Three bosons in a double well, in one dimension

Three bosons (ħ = m = 1) move in the continuum on the whole line, in the potential v(x) = −4/cosh²((x + 1)/0.75) − 4/cosh²((x − 1)/0.75). They have the Gaussian repulsion w(r) = 0.5 exp(−4r²). E is the lowest level, and E′ the second level.

Bounds, including those on v, orbital energies and Onsager's cost, are rounded outwards (lower ones down, upper ones up). Gaps come from the printed numbers.

Cutting the line at ±6 with Neumann conditions can only lower E, and v ≥ −0.001 outside. With one, two or three particles out there, their repulsion dropped and the rest bounded as below, the energy is at least −5.629 − 0.001 = −5.630, −2.869 − 2 × 0.001 = −2.871 or −3 × 0.001 = −0.003. So a lower bound for |x| < 6 holds on the whole line, up to −5.630.

Inside the cuts, orbitals 1 to 3 have energies of at least −2.869, −2.439, −0.734. Dropping w gives E ≥ −3 × 2.869 = −8.607.

Onsager: w is positive definite, so the three particles with countercharges 0.8 and 0.8 at −1 and 1 have energy ≥ 0, self-terms included. In place of their repulsion, v gains 0.8w(|x + 1|) + 0.8w(|x − 1|), at a cost of ½(3 + 0.8² + 0.8²)w(0) + 0.64w(2) ≤ 1.071. The new levels inside the cuts give E ≥ −3 × 2.648 − 1.071 = −9.015, worse than dropping w.

A preliminary trial state gives E ≤ −8.27. Bazley's inequality w ≥ P[P(w + c)⁻¹P]⁻¹P − c holds for any projection P and shift c > 0. If P keeps the orbital products with energy under the cutoff −8.27 + 3c, all others stay at or above −8.27, and a finite matrix gives the bound. Projected singly, the pairs in the orbitals (1,1,1), even or odd under exchange, would trade means for harmonic means:
pair | number | ⟨w⟩ | 1/⟨1/(w + 0.02)⟩ − 0.02
(1,1) even | 3 | 0.125 | 0.016
First order is about −8.607 + 3 × 0.125 ≈ −8.232. The cutoff −8.21 keeps one state and gives −8.559. The best trial state's main configurations in the first eight orbitals have these uncertified weights.
orbitals | energy | in that matrix's lowest state | in the best trial state
(1,1,1) | −3 × 2.869 = −8.607 | 1.0000 | 0.9696
(1,2,2) | −2.869 − 2 × 2.439 = −7.747 | left out | 0.0281
(1,1,3) | −2 × 2.869 − 0.734 = −6.472 | left out | 0.0012
(1,3,3) | −2.869 − 2 × 0.734 = −4.337 | left out | 0.0004
all others | – | under 0.0005 | 0.0007

Rayleigh–Ritz with walls at ±6 gives upper bounds, and gaps are relative to w's effect, 0.335.
c | cutoff | Neumann states | lower | upper | gap | time
0.02 | −8.21 | 1 | −8.56 | −8.23 | 99% | 50 ms
0.5 | −6.77 | 4 | −8.327 | −8.263 | 19% | 50 ms
1 | −5.27 | 11 | −8.300 | −8.266 | 10% | 60 ms
2 | −2.27 | 55 | −8.281 | −8.270 | 3.3% | 80 ms
3 | 0.73 | 166 | −8.2758 | −8.2714 | 1.3% | 90 ms
7 | 12.73 | 1090 | −8.27266 | −8.27229 | 0.11% | 0.88 s
At the fixed cutoff 0.73, c = 0.15 gives −8.3186, c = 1.5 gives −8.2797, c = 3 gives −8.2758 and c = 3.3 gives only the omitted states' 0.73 − 3 × 3.3 = −9.17. Altogether −8.27266 ≤ E ≤ −8.27229.

The same method encloses the other states.
state | bound without w (inside the cuts) | main orbitals and weight | lower | upper | minus E
second level | −8.177 | (1,1,2), 94% | −7.66425 | −7.66371 | [0.60804, 0.60895]
third level | −7.747 | (1,2,2), 96% | −7.16028 | −7.15956 | [1.11201, 1.11310]

Other repulsions give:
w | E | E′ − E
0.05 exp(−4r²) | [−8.56935, −8.56933] | [0.45011, 0.45016]
0.125 exp(−4r²) | [−8.51563, −8.51553] | [0.47952, 0.47977]
0.25 exp(−4r²) | [−8.43045, −8.43011] | [0.52611, 0.52698]
0.75 exp(−4r²) | [−8.1292, −8.1270] | [0.6694, 0.6747]